Order of two Bloch levels at M in a hexagonal lattice with space group P3̄

A particle in the infinite continuum has H = −∇² + V, with

V = 0.3 C₁ + 0.1 C₂
C₁ = cos(x + z) + cos(y − z) + cos(x − y − z)
C₂ = cos(2x − y + z) + cos(x − 2y − z) + cos(x + y − z)

The coordinates are the phases bᵢ·r of the cell's reciprocal basis, so ∇² = ∂x² + ∂x∂y + ∂y² + 0.5∂z², with energies in units of ħ²b₁²/2m. Reciprocal vectors G = (h, j, l) have integer entries, and |G|² = h² + hj + j² + 0.5l².

At Bloch vector k = (1/2, 0, 0), sector A is even under (x, y, z) → (−x, −y, −z). Sector B is odd under (−x, −y, −z). Bound their lowest levels, E_A and E_B, and Δ = E_B − E_A.

Bounds are rounded outwards (lower ones down, upper ones up). Percentages and bounds on Δ come from the printed numbers.

Term by term, V ≥ v = −(0.3×3 + 0.1×3) = −1.2.

Sector A has symmetrized waves of kinetic energy 0.25, 0.75, 0.75, …, of which 22 are needed.

function | kinetic energy t | mean square
f₁ = cos(x/2) | 0.25 | 1/2
f₂ = cos(x/2 + z) | 0.75 | 1/2
f₃ = cos(x/2 − y + z) | 1.25 | 1/2
f₄ = cos(x/2 − y − z) | 1.25 | 1/2
f₅ = cos(3x/2 − y) | 1.75 | 1/2
f₆ = cos(x/2 + y) | 1.75 | 1/2
f₇ = cos(3x/2 − y + z) | 2.25 | 1/2
f₈ = cos(3x/2 − y − z) | 2.25 | 1/2
f₉ = cos(x/2 + y − z) | 2.25 | 1/2
f₁₀ = cos(3x/2 + z) | 2.75 | 1/2
f₁₁ = cos(x/2 − y + 2z) | 2.75 | 1/2
f₁₂ = cos(x/2 − y − 2z) | 2.75 | 1/2
f₁₃ = cos(3x/2 − 2y) | 3.25 | 1/2
f₁₄ = cos(3x/2 − 2y − z) | 3.75 | 1/2
f₁₅ = cos(x/2 + y − 2z) | 3.75 | 1/2
f₁₆ = cos(x/2 − 2y − z) | 3.75 | 1/2
f₁₇ = cos(3x/2 + 2z) | 4.25 | 1/2
f₁₈ = cos(3x/2 + y) | 4.75 | 1/2
f₁₉ = cos(5x/2 − y + z) | 5.25 | 1/2
f₂₀ = cos(3x/2 + y − z) | 5.25 | 1/2
f₂₁ = cos(x/2 − 2y − 2z) | 5.25 | 1/2
f₂₂ = cos(5x/2 − y + 2z) | 6.75 | 1/2

C₁f₁ = (1/2) f₂ + (1/2) f₃ + (1/2) f₄ + (1/2) f₈ + (1/2) f₉ + (1/2) f₁₀
C₂f₁ = (1/2) f₇ + (1/2) f₉ + (1/2) f₁₄ + (1/2) f₁₆ + (1/2) f₁₉ + (1/2) f₂₀
Vf₁ = 0.15 f₂ + 0.15 f₃ + 0.15 f₄ + 0.05 f₇ + 0.15 f₈ + 0.2 f₉ + 0.15 f₁₀ + 0.05 f₁₄ + 0.05 f₁₆ + 0.05 f₁₉ + 0.05 f₂₀
C₁f₂ = (1/2) f₁ + (1/2) f₅ + (1/2) f₆ + (1/2) f₁₁ + (1/2) f₁₂ + (1/2) f₁₇
C₂f₂ = (1/2) f₅ + (1/2) f₁₃ + (1/2) f₁₅ + (1/2) f₁₈ + (1/2) f₂₁ + (1/2) f₂₂
Vf₂ = 0.15 f₁ + 0.2 f₅ + 0.15 f₆ + 0.15 f₁₁ + 0.15 f₁₂ + 0.05 f₁₃ + 0.05 f₁₅ + 0.15 f₁₇ + 0.05 f₁₈ + 0.05 f₂₁ + 0.05 f₂₂

So f₁ has energy θ = 0.25, and squared couplings (after normalization) w₂ = 0.15² = 0.0225, w₃ = 0.15² = 0.0225, w₄ = 0.15² = 0.0225, w₇ = 0.05² = 0.0025, w₈ = 0.15² = 0.0225, w₉ = 0.2² = 0.04, w₁₀ = 0.15² = 0.0225, w₁₄ = 0.05² = 0.0025, w₁₆ = 0.05² = 0.0025, w₁₉ = 0.05² = 0.0025 and w₂₀ = 0.05² = 0.0025. Orthogonal to f₁ and f₂, H ≥ t + v ≥ 0.75 − 1.2 = −0.45. So E = −0.451 is a lower bound if the Schur complement of H − E on f₁ and f₂ is nonnegative. Each other function lowers that by at most the product of its couplings over t + v − E, which leaves 1/2 × [[a, b], [b, c]], with
a = 0.701 − 0.045/0.501 − 0.065/1.501 − 0.0225/2.001 − 0.005/3.001 − 0.005/4.501 ≥ 0.5538
c = 1.201 − 0.0625/1.001 − 0.045/2.001 − 0.0025/2.501 − 0.0025/3.001 − 0.0225/3.501 − 0.0025/4.001 − 0.0025/4.501 − 0.0025/6.001 ≥ 1.1062
b = 0.15
As a > 0 and ac ≥ b², E_A ≥ −0.451. From above, f₁ + u f₂ has energy (0.25 + 0.3 u + 0.75 u²)/(1 + u²), and u = −0.28 gives E_A ≤ 0.209.

Sector B starts at t = 0.25, 0.75, 0.75, …, of which 22 are needed.

function | t | mean square
g₁ = sin(x/2) | 0.25 | 1/2
g₂ = sin(x/2 + z) | 0.75 | 1/2
g₃ = sin(x/2 − y + z) | 1.25 | 1/2
g₄ = sin(x/2 − y − z) | 1.25 | 1/2
g₅ = sin(3x/2 − y) | 1.75 | 1/2
g₆ = sin(x/2 + y) | 1.75 | 1/2
g₇ = sin(3x/2 − y + z) | 2.25 | 1/2
g₈ = sin(3x/2 − y − z) | 2.25 | 1/2
g₉ = sin(x/2 + y − z) | 2.25 | 1/2
g₁₀ = sin(3x/2 + z) | 2.75 | 1/2
g₁₁ = sin(x/2 − y + 2z) | 2.75 | 1/2
g₁₂ = sin(x/2 − y − 2z) | 2.75 | 1/2
g₁₃ = sin(3x/2 − 2y) | 3.25 | 1/2
g₁₄ = sin(3x/2 − 2y − z) | 3.75 | 1/2
g₁₅ = sin(x/2 + y − 2z) | 3.75 | 1/2
g₁₆ = sin(x/2 − 2y − z) | 3.75 | 1/2
g₁₇ = sin(3x/2 + 2z) | 4.25 | 1/2
g₁₈ = sin(3x/2 + y) | 4.75 | 1/2
g₁₉ = sin(5x/2 − y + z) | 5.25 | 1/2
g₂₀ = sin(3x/2 + y − z) | 5.25 | 1/2
g₂₁ = sin(x/2 − 2y − 2z) | 5.25 | 1/2
g₂₂ = sin(5x/2 − y + 2z) | 6.75 | 1/2

C₁g₁ = −(1/2) g₂ + (1/2) g₃ − (1/2) g₄ + (1/2) g₈ + (1/2) g₉ + (1/2) g₁₀
C₂g₁ = −(1/2) g₇ − (1/2) g₉ + (1/2) g₁₄ − (1/2) g₁₆ + (1/2) g₁₉ + (1/2) g₂₀
Vg₁ = −0.15 g₂ + 0.15 g₃ − 0.15 g₄ − 0.05 g₇ + 0.15 g₈ + 0.1 g₉ + 0.15 g₁₀ + 0.05 g₁₄ − 0.05 g₁₆ + 0.05 g₁₉ + 0.05 g₂₀
C₁g₂ = −(1/2) g₁ + (1/2) g₅ + (1/2) g₆ + (1/2) g₁₁ − (1/2) g₁₂ + (1/2) g₁₇
C₂g₂ = −(1/2) g₅ + (1/2) g₁₃ − (1/2) g₁₅ + (1/2) g₁₈ − (1/2) g₂₁ + (1/2) g₂₂
Vg₂ = −0.15 g₁ + 0.1 g₅ + 0.15 g₆ + 0.15 g₁₁ − 0.15 g₁₂ + 0.05 g₁₃ − 0.05 g₁₅ + 0.15 g₁₇ + 0.05 g₁₈ − 0.05 g₂₁ + 0.05 g₂₂

Here θ = 0.25, and w₂ = 0.15² = 0.0225, w₃ = 0.15² = 0.0225, w₄ = 0.15² = 0.0225, w₇ = 0.05² = 0.0025, w₈ = 0.15² = 0.0225, w₉ = 0.1² = 0.01, w₁₀ = 0.15² = 0.0225, w₁₄ = 0.05² = 0.0025, w₁₆ = 0.05² = 0.0025, w₁₉ = 0.05² = 0.0025 and w₂₀ = 0.05² = 0.0025. Keeping g₁ and g₂, with E = −0.451 below 0.75 − 1.2:
a = 0.701 − 0.045/0.501 − 0.035/1.501 − 0.0225/2.001 − 0.005/3.001 − 0.005/4.501 ≥ 0.5738
c = 1.201 − 0.0325/1.001 − 0.045/2.001 − 0.0025/2.501 − 0.0025/3.001 − 0.0225/3.501 − 0.0025/4.001 − 0.0025/4.501 − 0.0025/6.001 ≥ 1.1361
b = −0.15
As a > 0 and ac ≥ b², E_B ≥ −0.451. From above, g₁ + u g₂ has energy (0.25 − 0.3 u + 0.75 u²)/(1 + u²), and u = 0.28 gives E_B ≤ 0.209.

So far −0.66 ≤ Δ ≤ 0.66, which leaves the order open. Now let P project on a sector's n functions of least kinetic energy, listed above or not. Ritz's upper bound ignores the rest. Schur's lower bound keeps the couplings to them, but lowers V to −1.2 among them. Aronszajn's lowers W = V + 1.2 ≥ 0 to WP(PWP)⁻¹PW, and also bounds the second level, which Temple's inequality needs.

sector | n | Ritz (upper) | Schur | Aronszajn | Temple | (upper − best lower)/splitting | time
A | 1 | 0.25 | −0.49 | −0.47 | no bound | 3674% | 5 ms
A | 4 | 0.21 | −0.13 | −0.09 | no bound | 1531% | 5 ms
A | 15 | 0.136 | 0.108 | 0.110 | −0.050 | 133% | 6 ms
A | 35 | 0.1205 | 0.1182 | 0.1183 | 0.0877 | 11% | 10 ms
A | 77 | 0.118763 | 0.118701 | 0.118702 | 0.117059 | 0.31% | 22 ms
A | 170 | 0.11870876 | 0.11870827 | 0.11870827 | 0.11868553 | 0.0025% | 80 ms
A | 228 | 0.11870838 | 0.11870829 | 0.11870829 | 0.11870408 | 0.00046% | 0.1 s
B | 1 | 0.25 | −0.49 | −0.47 | no bound | 3674% | 5 ms
B | 4 | 0.21 | −0.11 | −0.08 | no bound | 1480% | 5 ms
B | 15 | 0.151 | 0.129 | 0.130 | 0.081 | 107% | 7 ms
B | 35 | 0.1395 | 0.1379 | 0.1379 | 0.1287 | 8.2% | 11 ms
B | 77 | 0.138339 | 0.138301 | 0.138302 | 0.137827 | 0.19% | 23 ms
B | 170 | 0.13830703 | 0.13830682 | 0.13830682 | 0.13830223 | 0.0011% | 82 ms

Hence 0.01959844 ≤ Δ ≤ 0.01959874, and A is lower. Among all the levels at this k (uncertified), E_A is band 1 and E_B is band 2.

First-order perturbation theory gives Δ = 0, missing the splitting. Second order gives 0.25 − 0.0225/0.5 − 0.045/1 − 0.065/2 − 0.0225/2.5 − 0.005/3.5 − 0.005/5 ≈ 0.1161 for A, which is provably too low, by about 13% of |Δ|. For B it gives 0.25 − 0.0225/0.5 − 0.045/1 − 0.035/2 − 0.0225/2.5 − 0.005/3.5 − 0.005/5 ≈ 0.1311, which is provably too low, by about 37% of |Δ|.

Against E_B ≈ 0.13831, at n = 15 the Ritz value, 0.15063, is 0.01232 too high and the Schur bound, 0.12944, is 0.00887 too low. The omitted part of the state has mean kinetic energy 3.0 and mean potential −0.1 (uncertified), where the bound assumes −1.2. Giving every omitted function the least of their kinetic energies, 2.75, makes the Schur bound 0.12473, which multiplies its error by 1.5.